A two-electron ZnSe quantum dot in a magnetic field

Two electrons move in a continuous plane with ħω₀ = 10 meV of parabolic confinement and a perpendicular field of 20 T. ZnSe is modelled by one band with m* = 0.16, dielectric constant 9 and |g*| = 1.1, taking 1 hartree = 27211.4 meV and μ_B = 0.057884 meV/T as exact. Is the ground state a singlet or a triplet?

Bounds on ε, on energies and on the fields at which levels change order are rounded outwards (lower ones down, upper ones up). Percentages come from the printed bounds.

In meV, ½ħω_c = 0.057884 × 20/0.16 = 7.235500, ħω = √(10² + 7.235500²) = 12.34311, and the effective hartree is 27211.4 × 0.16/9² = 53.75091. So the relative motion is p² + r²/4 + λ/r with λ = √(53.75091/12.34311) = 2.086799. If λ/r raises its lowest level of angular momentum m by ε, the energy is 12.34311(2 + m + ε) − 7.235500m, less 1.1 × 0.057884 × 20 = 1.27345 for the triplets of odd m. Only m ≥ 0 can win.

In the free state, Bazley gives ε ≥ min(λ/⟨r⟩, 2), and first order ε ≤ λ⟨r⟩/(2m + 1). The tangent 1/r ≥ 3/2a − r²/2a³ leaves an oscillator.
m | ⟨r⟩ | Bazley | a | tangent | first order
0 | √(π/2) | 1.665 | 1.9 | 1.6475 + 1(√0.3915 − 1), so 1.273 | 2.616
1 | (3/2)√(π/2) | 1.110 | 2.2 | 1.4228 + 2(√0.6080 − 1), so 0.982 | 1.308
2 | (15/8)√(π/2) | 0.888 | 2.6 | 1.2039 + 3(√0.7625 − 1), so 0.823 | 0.981

Now let f be that state times n powers of r. Rayleigh–Ritz gives upper bounds, and the inner projection λ/r ≥ λ|g⟩⟨g|r|g⟩⁻¹⟨g|, on the functions g = (free Hamiltonian − energy)f, gives lower ones.
m | at λ = 0 | simple bounds | n = 8
0 | 24.686 | [45.237, 56.976] | [46.60952, 46.60953]
1 | 28.520 | [42.221, 44.666] | [43.17222, 43.17223]
2 | 34.901 | [45.862, 47.011] | [46.45656, 46.45657]
The tangent at a = 3 puts m = 3 above 47.638 even with the Zeeman term, and rises by about 4.1 for each further m. So the ground state is the m = 1 triplet, with the m = 2 singlet 3.28433 to 3.28435 meV higher. The simple bounds already decide among the listed m.

The first five m have these energies at other fields, where a higher m may lie lower.
B (T) | ħω | λ | m = 0 | m = 1 | m = 2 | m = 3 | m = 4
0 | √(100 + 0²) = 10.00 | 2.318 | [39.205, 39.206] | [43.064, 43.065] | [50.350, 50.351] | [58.799, 58.800] | [67.775, 67.776]
5 | √(100 + 1.809²) = 10.16 | 2.300 | [39.726, 39.727] | [41.539, 41.540] | [47.469, 47.470] | [53.939, 53.940] | [61.577, 61.578]
10 | √(100 + 3.6178²) = 10.634 | 2.248 | [41.233, 41.234] | [41.159, 41.160] | [45.991, 45.992] | [50.764, 50.765] | [57.358, 57.359]
30 | √(100 + 10.85²) = 14.76 | 1.908 | [54.028, 54.029] | [47.649, 47.650] | [50.007, 50.008] | [50.066, 50.067] | [54.614, 54.615]
40 | √(100 + 14.47²) = 17.59 | 1.748 | [62.516, 62.517] | [53.492, 53.493] | [55.311, 55.312] | [53.748, 53.749] | [58.022, 58.023]
60 | √(100 + 21.71²) = 23.90 | 1.500 | [80.810, 80.811] | [67.073, 67.074] | [68.465, 68.466] | [64.307, 64.308] | [68.679, 68.680]

These selected pairs of levels provably change order:
m | n | between (T) | width/upper end | time
0 and 1 | 2 | 9.13 and 10.03 | 9.0% | 0.33 s
0 and 1 | 3 | 9.7957 and 9.7970 | 0.013% | 0.24 s
0 and 1 | 4 | 9.79624 and 9.79628 | 0.00041% | 0.27 s
0 and 1 | 6 | 9.79625 and 9.79626 | 0.00010% | 0.24 s
1 and 3 | 8 | 41.38748 and 41.38749 | 2.4×10⁻⁵% | 0.31 s